Extinction rate of an epidemic with a latent stage

Each site of an infinite chain is empty (0) or holds a particle (exposed, E, or infectious, I). Strings of adjacent sites change as follows:
I → 0 at rate 1
E → I at rate 0.5
I0 → IE and 0I → EI at rate 1.5 each
E0 → 0E and 0E → E0 at rate 2 each
Bound the gap α above the empty state: the supremum of the rates at which the mean particle number decays exponentially from every finite start.

Bounds are rounded outwards (lower ones down, upper ones up).

Let [w] count the occurrences of a pattern w, with * for any site, and let a prime denote the expected rate of change. Empty sites can be eliminated, as in [E0] = [E] − [EE] − [EI]. Then
[E]′ = −0.5[E] + 3[I] − 1.5[EI] − 1.5[IE] − 3[II]
[I]′ = 0.5[E] − [I]
[EE]′ = −5[EE] + 4[E*E] + 1.5[E*I] + 0.5[EEI] − 4[EIE] − 1.5[EII] + 1.5[I*E] + 0.5[IEE] − 1.5[IIE]
[EI]′ = 1.5[I] + 0.5[EE] − 5[EI] − 1.5[II] + 2[E*I] − 2[EII] + 1.5[I*I] + 0.5[IEI] − 1.5[III]
[IE]′ = 1.5[I] + 0.5[EE] − 5[IE] − 1.5[II] + 2[I*E] + 1.5[I*I] + 0.5[IEI] − 2[IIE] − 1.5[III]
[II]′ = 0.5[EI] + 0.5[IE] − 2[II]

Lower bounds. These equations need not close. It is enough to find a combination F, at least a multiple of the particle number, with F′ ≤ −γF in every finite configuration; then α ≥ γ.
- F = [E] + 2[I] has F′ = 0.5[E] + [I] − 1.5[EI] − 1.5[IE] − 3[II]. On the configurations E, I, EE, EI, IE, II, −F′/F is −0.50, −0.50, −0.50, 0, 0, 0.25. In general −F′ + 0.5F = 1.5[EI] + 1.5[IE] + 3[II] ≥ 0, which does not show decay.
- F = 33[E] + 50[I] − 2[EE] − 12[EI] − 12[IE] − 28[II] = 31[E] + 22[I] + 2[0E] + 18[0I] + 6[EI] + 10[I0] has F′ = 8.5[E] + 13[I] − 2[EE] − 3.5[EI] − 3.5[IE] − 7[II] − 8[E*E] − 27[E*I] − [EEI] + 8[EIE] + 27[EII] − 27[I*E] − 36[I*I] − [IEE] − 12[IEI] + 27[IIE] + 36[III]. On the configurations E, I, EE, EI, IE, II, −F′/F is −0.26, −0.26, −0.23, −0.25, −0.25, −0.26. In general −F′ + 0.28F = 0.16[I] + 0.84[0I] + 2.92[EE] + 1.72[EI] + 0.88[IE] + 0.74[0E0] + 8[E0E] + 27[E0I] + 7.26[EEE] + 27.26[EEI] + 27[I0E] + 36[I0I] + 27.26[IEE] + 47.26[IEI] ≥ 0, which does not show decay.

Upper bounds. Ending the process once its particles span more than 2 sites only speeds the decay. The shapes E, I, EE, EI, IE, II then have the generator G = [[−0.5,0.5,0,0,0,0], [0,−4,0,1.5,1.5,0], [0,0,−5,0.5,0.5,0], [1,0,0,−5,0,0.5], [1,0,0,0,−5,0.5], [0,2,0,0,0,−5]]. The vector f = (28, 5, 1, 6, 6, 2) has −Gf = (11.5, 2, −1, 1, 1, 0) ≤ 0.411f, so α ≤ 0.411. Widths 1, 2, 3, 5, 7 with f optimized give 0.500, 0.406, 0.358, 0.305, 0.260 (the last in 2 s).

An F with F′ ≥ −γF likewise gives α ≤ γ. Linear programs over the patterns up to each length, verified in integers, give:
length | α ≥ | α ≤ | seconds
1 | fails (≈ −0.50) | 1.00 | 0.2
2 | fails (≈ −0.26) | 0.295 | 0.2
3 | fails (≈ −0.18) | 0.178 | 0.3
4 | fails (≈ −0.14) | 0.115 | 0.8
5 | fails (≈ −0.12) | 0.0758 | 8

So α ≤ 0.0758, and none of these lower bounds is positive.